Quenched free energy of a disordered antiferromagnetic Ising chain in a field

Ising spins ± sit on an infinite chain. A step adds a spin, with weight x if it differs from the last one, times u if it is +. Steps are independently of type A with (x, u) = (1, 6) or B with (x, u) = (4, 4), equally likely. Bound γ = lim ⟨ln Z⟩/N = −βf per step.

Bounds are rounded outwards (lower ones down, upper ones up), as are the least and greatest ratios below. Gaps come from the printed numbers.

The state is the last spin, + or −. From the old state (row) to the new (column), the transfer matrices are A = [6 1; 6 1] and B = [4 4; 16 1].

By Jensen, averaging Z itself bounds γ from above: (1/2)A + (1/2)B = [10 5; 22 2]/2 has the characteristic polynomial 2λ² − 12λ − 45 and top eigenvalue (6 + 3√14)/2 ≈ 8.6125, so γ ≤ 2.1533. Multiplying each type's matrix by some c > 0 only adds ⟨ln c⟩ to γ, but can improve this annealed bound (Morita). Annealing shifts the types' frequencies to 0.389 and 0.611, and c = (3, 2) counters that. It gives [26 11; 50 5]/2, with eigenvalue (31 + √2641)/4 ≈ 20.5977, and subtracting (1/2) ln 3 + (1/2) ln 2 leaves γ ≤ 2.1293. Such weights on runs of 2, 3 and 4 steps give 2.128703, 2.128623 and 2.1286118. From below, ln Z is convex in the entries' logarithms, so each entry may be replaced by its geometric mean: [4.899 2; 9.798 1] has eigenvalue 7.7865, and γ ≥ 2.0523.

End the product of matrices with the column e = (2, 3), which doesn't change γ. A step M after the k steps W multiplies Z by a weighted mean of the ratios of WMe's components to We's, whatever came earlier. So the mean logarithms of the least and greatest ratio bound γ.
k = 0: Ae = (15, 15): 5 to 15/2; Be = (20, 35): 10 to 35/3. So (1/2) ln 5 + (1/2) ln 10 ≤ γ ≤ (1/2) ln(15/2) + (1/2) ln(35/3), or 1.956 ≤ γ ≤ 2.236.
k = 1: AAe = (105, 105): 7; ABe = (155, 155): 31/3; BAe = (120, 255): 6 to 51/7; BBe = (220, 355): 71/7 to 11. So (1/4) ln 7 + (1/4) ln(31/3) + (1/4) ln 6 + (1/4) ln(71/7) ≤ γ ≤ (1/4) ln 7 + (1/4) ln(31/3) + (1/4) ln(51/7) + (1/4) ln 11, or 2.097 ≤ γ ≤ 2.167.
k = 2: AAAe = (735, 735): 7; AABe = (1085, 1085): 31/3; ABAe = (975, 975): 195/31; ABBe = (1675, 1675): 335/31; BAAe = (840, 1785): 7; BABe = (1240, 2635): 31/3; BBAe = (1500, 2175): 435/71 to 75/11; BBBe = (2300, 3875): 115/11 to 775/71. So 2.117 ≤ γ ≤ 2.137.
k = 3: AAAAe = (5145, 5145): 7; AAABe = (7595, 7595): 31/3; AABAe = (6825, 6825): 195/31; AABBe = (11725, 11725): 335/31; ABAAe = (6825, 6825): 7; ABABe = (10075, 10075): 31/3; ABBAe = (11175, 11175): 447/67; ABBBe = (17675, 17675): 707/67; BAAAe = (5880, 12495): 7; BAABe = (8680, 18445): 31/3; BABAe = (7800, 16575): 195/31; BABBe = (13400, 28475): 335/31; BBAAe = (10500, 15225): 7; BBABe = (15500, 22475): 31/3; BBBAe = (14700, 26175): 147/23 to 6.755; BBBBe = (24700, 40675): 10.496 to 247/23. The unrounded ratios give 2.1264 ≤ γ ≤ 2.1314.

Gaps are relative to the plain annealed bound's excess over the last row's midpoint, 0.0247.
k | sequences | γ ≥ | γ ≤ | gap | time
3 | 16 | 2.1264 | 2.1314 | 20% | <0.01 s
4 | 32 | 2.1278 | 2.1292 | 5.7% | <0.01 s
5 | 64 | 2.12846 | 2.12881 | 1.4% | <0.01 s
6 | 128 | 2.128557 | 2.128650 | 0.38% | <0.01 s
7 | 256 | 2.128599 | 2.128624 | 0.10% | <0.01 s
8 | 512 | 2.1286062 | 2.1286127 | 0.026% | <0.01 s
10 | 2,048 | 2.12860967 | 2.12861013 | 0.0019% | 0.01 s

The periodic chain AB = [40 25; 40 25] grows at 2.0872 per step, below γ. Long pure stretches, with eigenvalues 7 and (5 + √265)/2, give 2.1552, above γ.